Intermediate Hamiltonians for a Gaussian shell in two dimensions

In the continuum in two dimensions, H = −∇² + V(r) (ħ = 1, mass ½), with V(r) = −40e^(−(r − 1)²). Bound the lowest level E with |m| = 1 and with |m| = 2, by splitting off a solvable Coulomb Hamiltonian H₀ and projecting the rest on N functions. Errors, in brackets, are relative to the binding energy.

Bounds are rounded outwards (lower ones down, upper ones up), and the Sturmians' κ and Z in the safe direction. Errors come from the printed numbers.

Write H = H₀ + W with W > 0. By Cauchy–Schwarz, W ≥ Σ|i⟩(B⁻¹)ᵢⱼ⟨j| for any N functions, where Bᵢⱼ = ⟨i|1/W|j⟩. Bazley takes H₀'s lowest eigenstates, so the levels are bounded below by those of an N×N matrix, but capped at the first level of H₀ that is left out. Ritz's upper bound uses ⟨i|W|j⟩ in place of B⁻¹. Integrals and eigenvalues are enclosed in interval arithmetic, and errors are measured from the middle of a validated node count's interval. The tables give that matrix's lowest eigenvalue, the cap, and the resulting bounds.

For |m| = 1, −32.98614 < E < −32.98613, and the next level is between −20.81 and −20.80. The base potential −51/r leaves W = 51/r − 40e^(−(r − 1)²). H₀'s levels begin −289, −104.04 and −2601/49, and its first two reduced radial functions are r^(3/2) e^(−17r) and (1 − 34r/5)r^(3/2) e^(−51r/5). In the first, ⟨1/W⟩ ≈ 0.00245391, whose inverse 407.513 replaces ⟨W⟩ ≈ 559.605. For N = 2, with normalized functions, B ≈ [[0.002453912, −0.001040634], [−0.001040634, 0.009301090]] and B⁻¹ ≈ [[427.811, 47.8647], [47.8647, 112.870]].
N | matrix's lowest | cap | lower | Ritz | lower, next level
1 | 118.5 | −104.04 | −104.1 (216%) | 271 (922%) | −104.1 (400%)
2 | −6.89 | −2601/49 | −53.1 (61%) | 6.1 (118%) | −53.1 (155%)
3 | −34.29 | −289/9 | −34.3 (4.0%) | −25.2 (24%) | −32.2 (55%)
4 | −33.376 | −2601/121 | −33.38 (1.2%) | −32.83 (0.47%) | −23.0 (11%)
6 | −33.162 | −11.56 | −33.17 (0.56%) | −32.914 (0.22%) | −22.3 (7.2%)
The cap sets the lower bound on E at N = 1 and 2.

The deeper base −73/r, tuned for N = 6, has the levels −5329/9, −213.16 and −5329/49. In its lowest state, ⟨1/W⟩ ≈ 0.001156385, whose inverse 864.764 replaces ⟨W⟩ ≈ 1166.98. For N = 2, with normalized functions, B ≈ [[0.001156385, −0.0004497840], [−0.0004497840, 0.003753448]] and B⁻¹ ≈ [[907.041, 108.693], [108.693, 279.447]].
N | matrix's lowest | cap | lower | Ritz | lower, next level
1 | 272.7 | −213.16 | −214 (549%) | 575 (1840%) | −214 (929%)
2 | 25.47 | −5329/49 | −108.8 (230%) | 42.9 (230%) | −108.8 (423%)
3 | −17.11 | −5329/81 | −65.8 (99%) | −10.6 (68%) | −65.8 (216%)
4 | −31.56 | −5329/121 | −44.1 (34%) | −28.6 (13%) | −44.1 (112%)
6 | −32.9986 | −5329/225 | −32.999 (0.039%) | −32.969 (0.052%) | −23.7 (14%)
The cap sets the lower bound on E at N = 1, 2, 3 and 4.

Bound Coulomb states are not complete, but the Sturmians Sₙ, which are r^(3/2) e^(−κr) times Laguerre polynomials orthonormal in the weight 1/r, are. With a base −Z/r, they make H₀ + κ² diagonal, with entries 2κ(n + 1.5) − Z for n = 0, 1, …. Projecting W on Sₙ/r then proves E ≥ −κ² if that diagonal plus B⁻¹ is positive, and no omitted entry is negative. Any Z ≥ 48 keeps W positive, and Z is taken about as large as the omitted entries allow. The Ritz column uses its own κ, at which −κ² is its result. For N = 1, κ = 10.2 and Z = 51 give the entries −20.4 and 0, and B⁻¹ ≈ 47.7788 lifts the first to 27. For N = 2, κ = 7.29 and Z = 51 give the entries −29.13, −14.55 and 0.03. Then B ≈ [[0.02187726, −0.002303662], [−0.002303662, 0.02638909]], and the sum [[17.0036, 4.02728], [4.02728, 23.6960]] has determinant 390.
N | κ | Z | lower | Sturmian Ritz | time
1 | 10.2 | 51 | −104.1 (216%) | −15.0 (55%) | 70 ms
2 | 7.29 | 51 | −53.2 (61%) | −24.4 (26%) | 0.2 s
3 | 5.791 | 52 | −33.54 (1.7%) | −30.0 (9.1%) | 0.3 s
4 | 5.754 | 63 | −33.11 (0.38%) | −32.59 (1.2%) | 0.5 s
6 | 5.74392 | 86 | −32.9927 (0.020%) | −32.929 (0.17%) | 0.7 s
From below, six Sturmians beat the best result with six bound states.

For |m| = 2, −29.75498 < E < −29.75497, and the next level is between −16.849 and −16.848. With the base −51/r, H₀'s levels begin −104.04, −2601/49 and −289/9, and its first two reduced radial functions are r^(5/2) e^(−51r/5) and (1 − 102r/35)r^(5/2) e^(−51r/7). In the first, ⟨1/W⟩ ≈ 0.00722095, whose inverse 138.486 replaces ⟨W⟩ ≈ 183.815. For N = 2, with normalized functions, B ≈ [[0.00722095, −0.00427377], [−0.00427377, 0.0365533]] and B⁻¹ ≈ [[148.782, 17.3954], [17.3954, 29.3912]].
N | matrix's lowest | cap | lower | Ritz | lower, next level
1 | 34.45 | −2601/49 | −53.1 (78%) | 80 (369%) | −53.1 (215%)
2 | −27.86 | −289/9 | −32.2 (8.2%) | −13.0 (56%) | −32.2 (91%)
3 | −30.436 | −2601/121 | −30.44 (2.3%) | −29.34 (1.4%) | −21.5 (28%)
4 | −30.434 | −2601/169 | −30.44 (2.3%) | −29.35 (1.4%) | −18.1 (7.4%)
6 | −30.276 | −9 | −30.28 (1.8%) | −29.51 (0.82%) | −17.52 (4.0%)
The cap sets the lower bound on E at N = 1 and 2.

The deeper base −91/r, tuned for N = 6, has the levels −331.24, −169 and −8281/81. In its lowest state, ⟨1/W⟩ ≈ 0.001899976, whose inverse 526.322 replaces ⟨W⟩ ≈ 642.537. For N = 2, with normalized functions, B ≈ [[0.001899976, −0.0007051244], [−0.0007051244, 0.004626245]] and B⁻¹ ≈ [[557.879, 85.0310], [85.0310, 229.118]].
N | matrix's lowest | cap | lower | Ritz | lower, next level
1 | 195.1 | −169 | −169 (468%) | 312 (1150%) | −169 (903%)
2 | 24.37 | −8281/81 | −102.3 (244%) | 40.5 (236%) | −102.3 (507%)
3 | −16.15 | −8281/121 | −68.5 (130%) | −9.8 (67%) | −68.5 (307%)
4 | −28.73 | −49 | −49.0 (65%) | −27.0 (9.3%) | −49.0 (191%)
6 | −29.75724 | −8281/289 | −29.7573 (0.0078%) | −29.742 (0.044%) | −28.7 (70%)
The cap sets the lower bound on E at N = 1, 2, 3 and 4.

With Sturmians, the entries are 2κ(n + 2.5) − Z. For N = 1, κ = 7.29 and Z = 51 give the entries −14.55 and 0.03, and B⁻¹ ≈ 39.9996 lifts the first to 25. For N = 2, κ = 5.67 and Z = 51 give the entries −22.65, −11.31 and 0.03. Then B ≈ [[0.02986034, −0.01311331], [−0.01311331, 0.05703813]], and the sum [[14.6001, 8.56397], [8.56397, 8.19102]] has determinant 46.
N | κ | Z | lower | Sturmian Ritz | time
1 | 7.29 | 51 | −53.2 (79%) | −17.1 (43%) | 90 ms
2 | 5.67 | 51 | −32.2 (8.2%) | −25.3 (15%) | 0.3 s
3 | 5.474 | 60.2 | −29.97 (0.72%) | −29.07 (2.3%) | 0.4 s
4 | 5.46 | 70 | −29.812 (0.19%) | −29.43 (1.1%) | 0.6 s
6 | 5.45518 | 92 | −29.7590 (0.014%) | −29.713 (0.14%) | 0.9 s
From below, these Sturmians don't beat the best result with six bound states.